Is there a gap in a chain of 4 species with biased exchange?

Each site of an infinite chain has the states |0⟩, |1⟩, |2⟩, |3⟩, and H = Σhᵢ, where hᵢ acts on 2 consecutive sites as P₁ + P₂ + P₃ + P₄ + P₅ + 3P₆, with orthogonal projectors on
P₁: |01⟩ − 2|10⟩
P₂: |02⟩ − 3|20⟩
P₃: |03⟩ − 4|30⟩
P₄: |12⟩ − 2|21⟩
P₅: |13⟩ − 4|31⟩
P₆: |23⟩ − 2|32⟩
Bound Δ, the infimum of the positive spectrum over all finite defects and domain walls between zero-energy states.

All bounds are rounded outwards (lower ones down, upper ones up). The percentage after “at least” comes from the printed bounds, and is rounded down.

The moves conserve the counts N(1), N(2) and N(3). Up to period 3, the repeating patterns on which no term acts are 0, 1, 2 and 3.

Upper bounds. H maps a finite defect in such patterns only to other shapes and positions of it, and any positive level among these is at least Δ (z is the Bloch phase per step, tried at ±1). A search of hundreds of defects for low levels gave these examples:
- …000 3 000… only hops, in steps of 1. On it 17H = 17 − 4z − 4z⁻¹. At z = 1 this is 9/17.
- …000 2 000… only hops, in steps of 1. On it 10H = 10 − 3z − 3z⁻¹. At z = 1 this is 2/5.
- …000 1 000… only hops, in steps of 1. On it 5H = 5 − 2z − 2z⁻¹. At z = 1 this is 1/5.

On 3 sites, h₁+h₂ splits the strings on which it acts into connected classes. Those with the lowest nonzero levels are:
001 010 100 (and 3 more with this spectrum): [[1,−2,0], [−2,5,−2], [0,−2,4]]/5, eigenvalues 0, 3/5, 7/5
002 020 200 (and 1 more with this spectrum): [[1,−3,0], [−3,10,−3], [0,−3,9]]/10, eigenvalues 0, 7/10, 13/10
003 030 300 (and 3 more with this spectrum): [[1,−4,0], [−4,17,−4], [0,−4,16]]/17, eigenvalues 0, 13/17, 21/17
012 021 102 120 201 210: [[4,−4,−4,0,0,0], [−4,9,0,0,−3,0], [−4,0,9,−3,0,0], [0,0,−3,11,0,−4], [0,−3,0,0,11,−4], [0,0,0,−4,−4,16]]/10, characteristic polynomial x(x − 2)(10x² − 20x + 9)², eigenvalues 0, (10 − √10)/10 (×2), (10 + √10)/10 (×2), 2
023 032 203 230 302 320: [[119,−204,−51,0,0,0], [−204,418,0,0,−40,0], [−51,0,163,−40,0,0], [0,0,−40,262,0,−204], [0,−40,0,0,177,−51], [0,0,0,−204,−51,561]]/170, eigenvalues 0, 0.754, 0.964, 1.25, 3.10, …
123 132 213 231 312 321: [[68,−102,−34,0,0,0], [−102,209,0,0,−20,0], [−34,0,73,−20,0,0], [0,0,−20,131,0,−102], [0,−20,0,0,97,−34], [0,0,0,−102,−34,272]]/85, eigenvalues 0, 0.734, 0.967, 1.29, 3.12, …

Lower bounds. Let εₘ be the least nonzero level of m consecutive terms with open ends. Terms more than 1 apart commute, so their products are ≥ 0, and ‖h‖ ≤ 3. Squaring the block and adding its translates, as Knabe did, then gives Δ ≥ (mεₘ − 3)/(m − 1), which no length below makes positive. A semidefinite program also finds a γ for which H² − γH splits into positive m-term pieces and positive distant products, so Δ ≥ γ.
m | largest matrix | εₘ ≥ | in the class of | unknowns in the program | γ | seconds
2 | 6 | 3/5 | 001 | 6 | 0.199999 | 0.05
3 | 24 | 0.4343 | 0001 | – | not run | 0.03
4 | 60 | 0.3527 | 00001 | – | not run | 0.09
5 | 180 | 0.3071 | 000001 | – | not run | 0.4

A short certificate, checked exactly, is M = {h₁,h₂} + ΣᵢΣ_P aᵢ(P) g(P) Pᵢ ≥ 0, where h = Σg(P) P:
projector | g | a₁, a₂ | g − Σa
P₁, P₄ | 1 | 2/5, 2/5 | 1/5
P₂, P₃, P₅ | 1 | 1/2, 3/10 | 1/5
P₆ | 3 | 3/2, 13/10 | 1/5
The anticommutators have total weight 1 at distance 1, as in H², and farther terms commute and have products ≥ 0. So the translates of M add up to at most H² − (1/5)H, and Δ ≥ 1/5. On the tightest classes of connected states on which a term acts, M is
001 010 100 (and 3 more with this spectrum): [[2,−6,4], [−6,18,−12], [4,−12,8]]/25, eigenvalues 0 (×2), 28/25
002 020 200 (and 1 more with this spectrum): [[3,−12,9], [−12,50,−42], [9,−42,45]]/100, characteristic polynomial x(5000x² − 4900x + 273), eigenvalues 0, 0.0593, 0.921
003 030 300 (and 3 more with this spectrum): [[51,−244,160], [−244,1221,−980], [160,−980,1360]]/2890, eigenvalues 0, 0.112, 0.799
012 021 102 120 201 210: [[24,−28,−28,12,12,0], [−28,53,16,0,−45,12], [−28,16,51,−39,0,12], [12,0,−39,71,16,−84], [12,−45,0,16,89,−84], [0,12,12,−84,−84,192]]/100, eigenvalues 0, 0.0341, 0.0754, 0.905, 0.984, …
013 031 103 130 301 310: eigenvalues 0, 0.0869, 0.112, 0.730, 0.799, …
023 032 203 230 302 320: [[1615,−2976,−591,120,480,0], [−2976,5834,612,0,−1200,120], [−591,612,975,−720,0,480], [120,0,−720,3930,612,−6816], [480,−1200,0,612,1171,−1857], [0,120,480,−6816,−1857,13923]]/1700, eigenvalues 0, 0.102, 0.315, 0.824, 4.52, …
123 132 213 231 312 321: [[935,−1590,−360,80,240,0], [−1590,2917,408,0,−620,80], [−360,408,367,−340,0,240], [80,0,−340,1965,408,−3306], [240,−620,0,408,788,−1272], [0,80,240,−3306,−1272,6596]]/850, eigenvalues 0, 0.0681, 0.246, 0.887, 4.68, …

The certificate meets the last defect's level, so Δ = 1/5 exactly. The level ε₅ exceeds Δ by at least 53%.